A few dressed operators in place of all of T1 and T2: 9 electrons in 8 orbitals of HS···CH₃···H with C 2.04 Å from S and 1.76 Å from H7

The reacting complex HS···CH₃···H, with C 2.04 Å from S and 1.76 Å from H7, in a straight line. Bond lengths in Å: C–H3, C–H4 1.08. We keep 9 electrons in 8 atom-centred combinations of ROHF/cc-pVDZ orbitals of the doublet, and freeze the other 18. They are 1 = sp(C→H3), 2 = s(H3), 3 = sp(C→H4), 4 = s(H4), 5 = sp(C→S), 6 = sp(S→C), 7 = p(S), 8 = s(H7).

H = Σ h_pq E_pq + ½ Σ (pq|rs)(E_pq E_rs − δ_qr E_ps), where E_pq = a_p†a_q + b_p†b_q, and a and b annihilate up and down electrons. Our bounds are for this finite model, defined by these rounded integrals, with h_pq = h_qp, (pq|rs) = (qp|rs) = (rs|pq) and all others zero. Repulsion integrals under 8 were replaced by their mean field. All energies are in millihartree.
h11 = −3588, h22 = −2801, h33 = −3588, h44 = −2801, h55 = −3564, h66 = −2895, h77 = −2556, h88 = −2252, h12 = −400, h13 = −125, h14 = −56, h15 = −97, h16 = −46, h17 = 28, h18 = −37, h23 = −56, h24 = −57, h25 = −57, h26 = −30, h27 = 6, h28 = −18, h34 = −400, h35 = −97, h36 = −46, h37 = −28, h38 = −37, h45 = −57, h46 = −30, h47 = −6, h48 = −18, h56 = −217, h58 = 50, h68 = −21
(11|11) = 805, (11|22) = 504, (11|33) = 641, (11|44) = 374, (11|55) = 627, (11|66) = 290, (11|77) = 232, (11|88) = 291, (22|22) = 813, (22|33) = 374, (22|44) = 256, (22|55) = 382, (22|66) = 234, (22|77) = 205, (22|88) = 253, (33|33) = 805, (33|44) = 504, (33|55) = 627, (33|66) = 290, (33|77) = 232, (33|88) = 291, (44|44) = 813, (44|55) = 382, (44|66) = 234, (44|77) = 205, (44|88) = 253, (55|55) = 700, (55|66) = 357, (55|77) = 270, (55|88) = 269, (66|66) = 551, (66|77) = 438, (66|88) = 152, (77|77) = 465, (77|88) = 136, (88|88) = 650
(12|12) = 16, (13|13) = 63, (15|15) = 65, (34|34) = 16, (35|35) = 65, (56|56) = 13, (67|67) = 35
(11|12) = 9, (11|13) = 22, (11|14) = 26, (11|15) = 12, (11|17) = 11, (11|18) = −11, (11|34) = −21, (11|35) = −18, (11|36) = 8, (11|45) = 9, (11|56) = −14, (11|58) = 19, (22|12) = 31, (22|13) = 17, (22|14) = 16, (22|15) = 14, (22|23) = −24, (22|25) = −11, (22|28) = −8, (22|34) = −9, (22|35) = −13, (22|67) = −12, (33|12) = −21, (33|13) = 22, (33|15) = −18, (33|16) = 8, (33|23) = 26, (33|25) = 9, (33|34) = 9, (33|35) = 12, (33|37) = −11, (33|38) = −11, (33|56) = −14, (33|58) = 19, (44|12) = −9, (44|13) = 17, (44|14) = −24, (44|15) = −13, (44|23) = 16, (44|34) = 31, (44|35) = 14, (44|45) = −11, (44|48) = −8, (44|67) = 12, (55|12) = −13, (55|14) = 16, (55|15) = 33, (55|23) = 16, (55|25) = 8, (55|34) = −13, (55|35) = 33, (55|45) = 8, (55|58) = 28, (66|13) = −9, (66|15) = 27, (66|25) = 8, (66|35) = 27, (66|45) = 8, (66|56) = 22, (66|58) = 13, (77|15) = 17, (77|35) = 17, (88|13) = 14, (88|15) = −29, (88|35) = −29, (88|58) = −8
(13|15) = −8, (13|35) = −8, (15|35) = 17, (15|56) = 8, (35|56) = 8

Can we bound the energy E of the lowest doublet to within 0.7 with a few well-chosen sums of cubic operators? The variational 2-RDM (two-electron reduced density matrix) lower bound, or bootstrap, is a semidefinite program. Its unknowns are the one- and two-body moments (expectation values), and it minimizes ⟨H⟩ under conditions that the true state meets. The moments that it finds, the minimizer, need not be those of any state. They can be taken real, and averaged over spin rotations. For an open shell, averaging over rotations makes the program smaller but the bound weaker. We start with the sum rules ⟨N⟩ = 9, ⟨E_pq N⟩ = 9⟨E_pq⟩ and ⟨S²⟩ = ¾, and with ⟨O†O⟩ ≥ 0 for every O that removes two electrons (the P condition), adds two (Q) or moves one (G). The three-index conditions T1 and T2 are large, so we impose them only on a few chosen operators, such as eigenvectors of their matrices at the current minimizer. Each can give a separate inequality, or a row of a small matrix, which covers their combinations too. At each step we try further conditions, shortlist them by their results, and from that list keep the cheapest that meets the target, or else the cheapest that gains at least nine tenths as much as the best.

For orbital 1, say, α1 = a1†a1, β1 = b1†b1, α1′ = 1 − α1, n1 = E11, m1 = 2 − n1, q1 = n1 − 1, S1 is its spin, and s1 projects on single occupation. A configuration lists the number of electrons in each orbital. The upper bound comes from a trial state, here the lowest doublet eigenvector, at −17045.61. Its main configurations, with their weights rounded down, are 11111121 19.1%, 11201121 9.0%, 20111121 9.0%, 11110221 6.7%, 02111121 4.8%, 11021121 4.8%. Numbers are computed in floating point unless they are called proved. Proved bounds are rounded outwards. Unproved energies and gains can be off by 1 in their last digit, as we round them so that they add up. Working uses the printed numbers, an expectation value given without working uses the unrounded moments, and a 0 may be a small number rounded.

Step 1. P, Q and G give −17056.36, which leaves a gap of 10.75. We show a few of the moments, rounded, in units of 10⁻⁴. We mostly pick ones that differ a lot from the trial state's, or that a test below depends on.
moment | meaning | trial state | minimizer
S1·S3 | spin correlation of sp(C→H3) and sp(C→H4) | 109 | 167
S2·S5 | spin correlation of s(H3) and sp(C→S) | −168 | −224
S5·S8 | spin correlation of sp(C→S) and s(H7) | −932 | −1244
S6·S8 | spin correlation of sp(S→C) and s(H7) | 753 | 861
E81 | an electron from sp(C→H3) to s(H7) | 893 | 992
E85 | an electron from sp(C→S) to s(H7) | −2999 | −3300
E52E85 | electrons from s(H3) to sp(C→S) and from sp(C→S) to s(H7) | −419 | −626
Against the trial state, the minimizer changes the terms of H that move no electrons by −11.4. Among the others, it saves most on moving an electron from sp(C→S) to s(H7) (−7.1).

Erdahl's T1 condition is ⟨O†O + OO†⟩ ≥ 0 for any sum O of products of three annihilators. The three-body terms cancel. T2 is like T1, but for products of a creator followed by two annihilators.
We count one eigenvector for each spin multiplet, and mark the quartets with a star. T1's lowest eigenvalues are −85, −78, −72, −59*, −53, −47, −45, −41, −38, −36, −33, −32, −31, −31*. T2's lowest eigenvalues are −127*, −124, −109, −98, −96, −90, −89, −87*, −84, −83, −80, −78, −75, −73. The lowest eigenvector of T2 begins 0.60 a5†b8b5 + 0.48 a6†b8b6 + 0.30 a5†b6b5 − 0.26 a5†b8b6 − 0.24 a6†b8b5. These terms carry 81% of its weight, and on their own give ⟨O†O + OO†⟩ = 186, so the small terms are what makes it negative.

To find the numbered tests, we scan thousands of simple three-index inequalities at the minimizer, and pick a few that it breaks, favouring short ones with a large estimated gain.

(1) This tests the amplitude for moving an electron from s(H3) to s(H7) with the T1 operators u = a5a6a8, v = a2a5a6 and w = a3a6a8, writing (u,v) for ⟨u†v + vu†⟩.
(u,u) = ⟨α5α6α8 + α5′α6′α8′⟩ = ⟨¼ + ¼ q5q6 + ¼ q5q8 + ¼ q6q8 + ⅓ S5·S6 + ⅓ S5·S8 + ⅓ S6·S8⟩ = −27, which is already impossible
(v,v) = ⟨α2α5α6 + α2′α5′α6′⟩ = ⟨¼ + ¼ q2q5 + ¼ q2q6 + ¼ q5q6 + ⅓ S2·S5 + ⅓ S2·S6 + ⅓ S5·S6⟩ = 274
(w,w) = ⟨α3α6α8 + α3′α6′α8′⟩ = ⟨¼ + ¼ q3q6 + ¼ q3q8 + ¼ q6q8 + ⅓ S3·S6 + ⅓ S3·S8 + ⅓ S6·S8⟩ = 2749
(u,v) = ⟨−a8†a2 + a8†a2α5 + a8†a2α6⟩ = ⟨−⅙ E82 + ⅙ E82q5 + ⅙ E82q6 − ⅙ E52E85 − ⅙ E62E86⟩ = 56
(u,w) = ⟨−a5†a3 + a5†a3α6 + a5†a3α8⟩ = ⟨−⅙ E53 + ⅙ E53q6 + ⅙ E53q8 − ⅙ E63E56 − ⅙ E83E58⟩ = 157
(v,w) = ⟨−a3†a8†a5a2⟩ = ⟨−⅙ E32E85 + ⅙ E82E35⟩ = −50
For O = 15u − 3v − w, (O,O) = 225(−27) + 9(274) + 2749 − 90(56) − 30(157) + 6(−50) = −10910, which is impossible. The trial state gives 4354.

T2′ extends T2 by letting each of its two squares add its own single annihilators, on any of the same orbitals, to O. Three sets in braces give the orbitals for each of O's three factors. Eigenvectors halfway to the trial state are taken at the mean of its moments and the minimizer's.
A condition's cost is its number of Lagrange multipliers: one for an equation or inequality, and r(r + 1)/2 for each spin block with r rows, which makes 6304 for P, Q and G. Its gain is the rise in the bound when we add it and solve again.
To search for good orbitals for a type of condition, we estimate the gains of many choices, solve with up to three of the most promising, and list the best. Other candidates may just take the orbitals of a numbered test. In all we solve with 12 conditions, and list 11.
condition | cost | gain
lowest T1 eigenvector | 1 | 0.91
lowest T2 eigenvector | 1 | 1.16
(1) with any coefficients | 6 | 0.48
12 lowest T1 eigenvectors as separate inequalities | 12 | 1.92
12 lowest T2 eigenvectors as separate inequalities | 12 | 2.21
24 lowest T2 eigenvectors as separate inequalities | 24 | 2.51
12 lowest T2 eigenvectors as one matrix | 58 | 2.57
12 lowest T1 eigenvectors as one matrix | 67 | 2.34
12 lowest T1 eigenvectors halfway to the trial state as one matrix | 67 | 2.73
T2′ on the commutators [H, a_p] | 300 | 0.00
T1 on {5,6}{6,8}{1,2,3,6,8} | 433 | 1.58
We keep the 24 lowest T2 eigenvectors as separate inequalities, and the gap falls to 8.24.

Step 2.
moment | meaning | trial state | minimizer
S1·S3 | spin correlation of sp(C→H3) and sp(C→H4) | 109 | 160
S5·S8 | spin correlation of sp(C→S) and s(H7) | −932 | −1078
E85 | an electron from sp(C→S) to s(H7) | −2999 | −3132
E86 | an electron from sp(S→C) to s(H7) | 259 | 223
E56E85 | electrons from sp(S→C) to sp(C→S) and from sp(C→S) to s(H7) | −2658 | −2737

T1's lowest eigenvalues are −51, −37, −34, −33, −33, −31, −30, −29*, −29, −25, −24, −23, −23, −22. T2's lowest eigenvalues are −79, −69, −61, −57, −55, −53, −51, −51, −47, −47*, −46, −46, −44, −44. The lowest eigenvector of T2 begins 0.43 a6†a8b6 + 0.35 a5†a8b5 + 0.25 b6†b8b6 − 0.23 a6†b6a6 + 0.21 a6†b8a8. These terms carry 47% of its weight, and on their own give ⟨O†O + OO†⟩ = 601.

(2) This tests the amplitude for moving an electron from sp(S→C) to s(H7) with the T1 operators u = a5a6b8, v = a5a8b8 and w = a5a6b6.
(u,u) = ⟨α5α6β8 + α5′α6′β8′⟩ = ⟨¼ + ¼ q5q6 + ¼ q5q8 + ¼ q6q8 + ⅓ S5·S6 − ⅓ S5·S8 − ⅓ S6·S8⟩ = 176
(v,v) = ⟨α5α8β8 + α5′α8′β8′⟩ = ⟨½ − ½ s8 + ½ q5q8⟩ = 209
(w,w) = ⟨α5α6β6 + α5′α6′β6′⟩ = ⟨½ − ½ s6 + ½ q5q6⟩ = 145
(u,v) = ⟨−a8†a6 + a8†a6α5 + a8†a6β8⟩ = ⟨−⅓ E86 + ½ E86n8 + ⅙ E86q5 − ⅙ E56E85⟩ = 187
(u,w) = ⟨−b8†b6 + b8†b6α5 + b8†b6α6⟩ = ⟨⅓ E86 − ½ E86m6 + ⅓ E86q5 + ⅙ E56E85⟩ = −137
(v,w) = ⟨a8†b8†b6a6⟩ = ⟨½ E86²⟩ = −93
For O = 6u − 4v + 3w, (O,O) = 36(176) + 16(209) + 9(145) − 48(187) + 36(−137) − 24(−93) = −691, which is impossible. The trial state gives 1067. Mixing in 691/1758 ≈ 39% of the trial state would repair it, so alone it can close at most that much of the gap.

We solve with 11 conditions, and list 10.
condition | cost | gain
lowest T1 eigenvector | 1 | 0.15
(2) alone | 1 | 0.04
12 lowest T1 eigenvectors as separate inequalities | 12 | 0.48
12 lowest T2 eigenvectors as separate inequalities | 12 | 0.83
12 lowest T1 eigenvectors as one matrix | 67 | 0.91
12 lowest T2 eigenvectors as one matrix | 67 | 1.13
12 lowest T2 eigenvectors halfway to the trial state as one matrix | 67 | 1.62
24 lowest T1 eigenvectors as one matrix | 237 | 1.50
T1 on {3,8}{3,5,8}{3,4,6,8} | 281 | 0.19
12 lowest T2 eigenvectors in one matrix with those kept | 486 | 1.75
We keep the 12 lowest T2 eigenvectors halfway to the trial state as one matrix, and the gap falls to 6.62.

Step 3.
moment | meaning | trial state | minimizer
S2·S5 | spin correlation of s(H3) and sp(C→S) | −168 | −221
S4·S5 | spin correlation of s(H4) and sp(C→S) | −168 | −221
S5·S8 | spin correlation of sp(C→S) and s(H7) | −932 | −1079
E85 | an electron from sp(C→S) to s(H7) | −2999 | −3100
E51² | a pair from sp(C→H3) to sp(C→S) | −76 | −174

T1's lowest eigenvalues are −45, −41, −40, −28, −28, −27, −24, −22, −21, −20, −18, −18*, −16, −16*. T2's lowest eigenvalues are −66, −60, −48, −46, −45, −44, −43, −43, −41, −40, −39, −38, −36, −35. The lowest eigenvector of T2 begins 0.27 a6†b8a8 + 0.21 a3†a8b3 + 0.21 a1†a8b1 + 0.20 a6†a8b6 + 0.18 a5†a8b5. These terms carry 23% of its weight, and on their own give ⟨O†O + OO†⟩ = 303.

We solve with 11 conditions, and list 10.
condition | cost | gain
lowest T2 eigenvector | 1 | 0.34
12 lowest T1 eigenvectors as separate inequalities | 12 | 0.61
12 lowest T2 eigenvectors as separate inequalities | 12 | 0.53
24 lowest T1 eigenvectors as separate inequalities | 24 | 0.66
12 lowest T1 eigenvectors as one matrix | 67 | 0.79
12 lowest T1 eigenvectors halfway to the trial state as one matrix | 67 | 1.17
12 lowest T2 eigenvectors as one matrix | 78 | 0.80
T1 on {1}{3,4}{1,2,3,4,7,8} | 199 | 0.06
T2′ on the commutators [H, a_p] | 300 | 0.00
12 lowest T2 eigenvectors in one matrix with those kept | 924 | 1.71
We keep the 12 lowest T2 eigenvectors in one matrix with those kept, and the gap falls to 4.91.

Step 4.
moment | meaning | trial state | minimizer
m7 | holes in p(S) | 31 | 87
q6m7 | excess electrons in sp(S→C) times holes in p(S) | 13 | 67
S1·S3 | spin correlation of sp(C→H3) and sp(C→H4) | 109 | 127
E85 | an electron from sp(C→S) to s(H7) | −2999 | −3040
E53² | a pair from sp(C→H4) to sp(C→S) | −76 | −142
Against the trial state, the minimizer changes the terms of H that move no electrons by −5.4. Among the others, it saves most on moving an electron from sp(C→S) to s(H7) (−0.9), then a pair from sp(C→H4) to sp(C→S) (−0.4), then a pair from sp(C→H3) to sp(C→S) (−0.4).

T1's lowest eigenvalues are −19, −19, −18, −17, −16, −15, −14, −14, −12, −12*, −11, −11, −11, −8.8*. T2's lowest eigenvalues are −32, −29, −28, −26, −25, −24, −23, −23, −23, −22, −22, −21, −20, −20. The lowest eigenvector of T2 begins 0.24 b3†b2b1 − 0.24 b1†b4b3 + 0.17 b8†b2b1 − 0.17 b8†b4b3 + 0.16 a3†b2a1. These terms carry 20% of its weight, and on their own give ⟨O†O + OO†⟩ = 74.

condition | cost | gain
lowest T1 eigenvector | 1 | 0.11
12 lowest T1 eigenvectors as separate inequalities | 12 | 0.38
12 lowest T2 eigenvectors as separate inequalities | 12 | 0.46
24 lowest T1 eigenvectors as separate inequalities | 24 | 0.42
12 lowest T1 eigenvectors as one matrix | 67 | 0.61
12 lowest T2 eigenvectors as one matrix | 78 | 0.64
24 lowest T2 eigenvectors as one matrix | 237 | 0.91
12 lowest T2 eigenvectors in one matrix with those kept | 1506 | 1.04
We keep the 12 lowest T2 eigenvectors in one matrix with those kept, and the gap falls to 3.87.

Step 5.
moment | meaning | trial state | minimizer
m7 | holes in p(S) | 31 | 85
q6m7 | excess electrons in sp(S→C) times holes in p(S) | 13 | 65
S5·S8 | spin correlation of sp(C→S) and s(H7) | −932 | −1025
E53 | an electron from sp(C→H4) to sp(C→S) | 191 | 206
E85 | an electron from sp(C→S) to s(H7) | −2999 | −3097

T1's lowest eigenvalues are −14, −13, −12, −11, −9.9, −9.7, −9.2, −9.0, −8.6, −7.4, −7.2*, −6.3, −6.0*, −5.1. T2's lowest eigenvalues are −18, −17, −17, −16, −16, −15, −15, −15, −15, −14, −14*, −14, −13, −13. The lowest eigenvector of T2 begins 0.32 a6†b8a8 − 0.23 a5†b8a8 − 0.16 a5†b3a3 − 0.15 a5†b1a1 + 0.15 a8†a8b6. These terms carry 23% of its weight, and on their own give ⟨O†O + OO†⟩ = 303.

condition | cost | gain
12 lowest T1 eigenvectors as separate inequalities | 12 | 0.28
12 lowest T2 eigenvectors as separate inequalities | 12 | 0.37
24 lowest T1 eigenvectors as separate inequalities | 24 | 0.31
24 lowest T2 eigenvectors as separate inequalities | 24 | 0.45
12 lowest T1 eigenvectors as one matrix | 67 | 0.36
12 lowest T1 eigenvectors halfway to the trial state as one matrix | 67 | 0.56
12 lowest T2 eigenvectors as one matrix | 67 | 0.43
12 lowest T2 eigenvectors in one matrix with those kept | 2173 | 0.66
We keep the 12 lowest T2 eigenvectors in one matrix with those kept, and the gap falls to 3.21.

Step 6.
moment | meaning | trial state | minimizer
m7 | holes in p(S) | 31 | 74
q6m7 | excess electrons in sp(S→C) times holes in p(S) | 13 | 55
S5·S8 | spin correlation of sp(C→S) and s(H7) | −932 | −984
E51 | an electron from sp(C→H3) to sp(C→S) | 191 | 207
E85 | an electron from sp(C→S) to s(H7) | −2999 | −3058

T1's lowest eigenvalues are −8.1, −7.1, −7.1, −6.2, −5.6, −5.4, −5.0*, −4.4, −3.9, −3.8*, −3.7, −3.7, −3.1, −2.7. T2's lowest eigenvalues are −11, −11, −11, −9.9, −9.5, −8.7, −8.6, −8.4*, −8.0, −7.9, −7.5, −7.4, −7.3, −7.1*. The lowest eigenvector of T2 begins 0.20 b8†b2b1 + 0.19 b8†b4b3 − 0.19 b5†b2b1 − 0.18 b5†b4b3 − 0.17 b4†b2b1. These terms carry 17% of its weight, and on their own give ⟨O†O + OO†⟩ = 10.

condition | cost | gain
lowest T1 eigenvector | 1 | 0.10
12 lowest T1 eigenvectors as separate inequalities | 12 | 0.22
12 lowest T2 eigenvectors as separate inequalities | 12 | 0.28
12 lowest T1 eigenvectors as one matrix | 58 | 0.37
12 lowest T1 eigenvectors halfway to the trial state as one matrix | 58 | 0.45
12 lowest T2 eigenvectors as one matrix | 67 | 0.37
24 lowest T2 eigenvectors as one matrix | 220 | 0.53
T1 on {1,3}{2,4}{1,2,3,4,7} | 336 | 0.01
12 lowest T2 eigenvectors in one matrix with those kept | 2962 | 0.63
We keep the 12 lowest T2 eigenvectors in one matrix with those kept, and the gap falls to 2.58.

We stop here, at our limit of six steps.

These six additions cost 7656, and fall short of the target. Leaving out each addition in turn would lose 0.00, 0.00, 0.00, 0.00, 0.00 and 0.63. For comparison, P, Q and G would leave 3.53 with all of T1 at a cost of 15792, or 0.22 with all of T2′ at a cost of 164856.

For the member of the multiplet with Sz = S, which S₊ annihilates, instead of the average over rotations, P, Q and G alone would cost 18200 and leave an energy gap of 5.76.

For the conditions that we kept, the Lagrange multipliers write H as a constant plus terms with nonnegative expectation values (a sum-of-squares certificate, too long to print). Rounding them and the trial state, checking in exact arithmetic and rounding the result outwards proves −17048.19 ≤ E ≤ −17045.60.
Evaluating the certificate in the trial state shows where the remaining gap is, rounded so as to add up: 0.10 in P, 0.12 in Q, 0.75 in G, 0.11 in step 5's addition and 1.50 in step 6's addition. The other conditions have under 0.01 each.